The dipole moment μ_z of AlSi⁺ from density matrices under an energy cap

AlSi⁺ has a bond of 3.13 Å, with z pointing from Al to Si. Ĥ is the Coulomb Hamiltonian of 6 electrons (20 more are frozen) in 8 orbitals: 7σ² 8σ² 9σ² of Hartree–Fock (RHF) in cc-pVTZ, and the 5 virtual combinations closest to the STO-3G space. Its rounded integrals define a finite-basis problem, not the continuum one. Energies are in mEh, with totals counted from E(RHF) = −530.513 Eh. The Fock levels are 7σ −770 (94% on Si), 8σ −595 (82% on Al), 9σ −442 (68% on Si), 3π −90 (99% on Si), 4π 51 (99% on Al) and 10σ 75 (80% on Al). Percentages are uncertified weights of orbitals on atoms and, below, of vectors in excitations i → a of the RHF determinant (only the largest are listed).

ψ is the lowest of 328 ¹A₁ states (in C₂v), and A is the dipole moment μ_z, Σqz over all charges q, about the centre of nuclear charge (in D). Operators are projected on these states. Enclose ⟨A⟩ in ψ by semidefinite programs over the 352 elements of the one- and two-electron density matrices, given the electron number N, the spin S and an upper bound U on the energy. Bounds are rounded outwards. Widths are taken from the printed bounds; other table entries, intermediate steps and diagnostics use unrounded values.

The one-electron matrix of A has the rounded eigenvalues −10.3, −7.2 (×2), −3.6, 4.4, 7.8 (×2), 11, and the frozen electrons add 5.6. Filling the unrounded ones from either end with 3 pairs gives A₋ = −45 ≤ A ≤ A₊ = 59. Shell by shell, RHF gives 5.565 (frozen electrons) − 2×5.960 (7σ) + 2×4.440 (8σ) − 2×1.634 (9σ) ≈ −0.74. Every state has ⟨O†O⟩ ≥ 0 for O ~ aa (D), a†a† (Q) and a†a (G), and ⟨O†O + OO†⟩ ≥ 0 for aaa (T1) and a†aa (T2). For O ~ a†a that keep its spin and spatial symmetry, the eigenstate ψ also obeys 8 Brillouin equations ⟨[Ĥ, O]⟩ = 0 (B) and, being the lowest, stability, ⟨[O†, [Ĥ, O]]⟩ ≥ 0 (St). So ⟨A⟩ lies between the extremes of A over all density matrices that pass these tests and have ⟨Ĥ⟩ ≤ U; no gap is needed. With U = −53.67, from full CI, verified dual solutions give these intervals, whose widths are in units of 0.121, the distance from RHF's −0.743 to the uncertified true −0.622:
conditions | largest block | seconds | energy ≥ | ⟨A⟩ | width
D and occupations ≤ 2 | 16 | 0.24 | −1142 | [−28, 29] | 470
DQ | 16 | 0.25 | −628 | [−14, 19] | 270
DQG | 24 | 0.44 | −59.8 | [−2.5, 1.5] | 33
DQG + B | 24 | 0.48 | −59.8 | [−1.4, 0.4] | 15
DQG + T1 + T2 | 160 | 12 | −53.80 | [−0.91, −0.33] | 4.8
DQG + T1 + T2 + B | 160 | 12 | −53.80 | [−0.73, −0.51] | 1.8

B removes 55% of the DQG width. It cannot raise the energy bound, since the relaxed set is closed under orbital rotations. T1 and T2 take the distance from that bound to U from 6.13 to 0.13, for which a square-root law predicts a width of 4×√(0.13/6.13) ≈ 0.58; it is 0.58. Keeping occupations between 0 and 2, DQG + B gives [−3.5, 1.4] without D, [−2.8, 1.1] without Q and [−11, 16] without G.

On states of this N and S, with the squares O†O sorted by O's spin, the DQG certificates read, with rounded multipliers, A + 2.5 ⪰ 0.152(U − Ĥ) + squares, whose mean in ψ includes 52% from singlet G, 24% from triplet G and 11% from singlet D; and 1.5 − A ⪰ 0.167(U − Ĥ) + squares, whose mean in ψ includes 46% from singlet G, 26% from triplet G and 14% from singlet Q. DQG's extreme one-electron density matrices (uncertified) differ most in:
element | of A | at the minimum | in ψ | at the maximum
9σ–10σ | 5.4 | −0.131 | 0.011 | 0.172
8σ–9σ | 6.6 | −0.025 | −0.017 | 0.0001
8σ–10σ | 0.7 | −0.046 | −0.023 | −0.022
10σ | 4.6 | 0.040 | 0.019 | 0.058
The minimum has |⟨[Ĥ, O]⟩| = 130 for the rotation of 9σ into 10σ, and a violated doublet T2 condition, led by a†(10σ) a(10σ) a(9σ). The maximum has |⟨[Ĥ, O]⟩| = 130 for the rotation of 9σ into 10σ, and a violated doublet T2 condition, led by a†(9σ) a(7σ) a(8σ).

Looser caps give these intervals, beside the extremes over genuine states under the same cap:
cap U | all ¹A₁ states (uncertified) | DQG | DQG + B | DQG + B + St
none | – | [−45, 59] | [−42, 56] | [−22, 28]
0 (RHF) | [−6, 6] | [−7, 6] | [−4.0, 3.0] | [−4.0, 3.0]
−51.5 (CISD) | [−1.8, 0.6] | [−2.8, 1.8] | [−1.5, 0.5] | [−1.5, 0.5]
−53.67 (full CI) | [−0.69, −0.55] | [−2.5, 1.5] | [−1.4, 0.4] | [−1.4, 0.4]

Under the RHF cap, DQG + B gives a narrower interval than perfect knowledge of which density matrices belong to states would. With no cap, B and St leave 48% of DQG's interval, and B alone 94%. The RHF value, −0.743, is first excluded by DQG + T1 + T2 + B, and that proves that correlation in this space raises ⟨A⟩ by 0.01 to 0.24 D. ⟨A⟩ is negative, as DQG + T1 + T2 is the first to prove.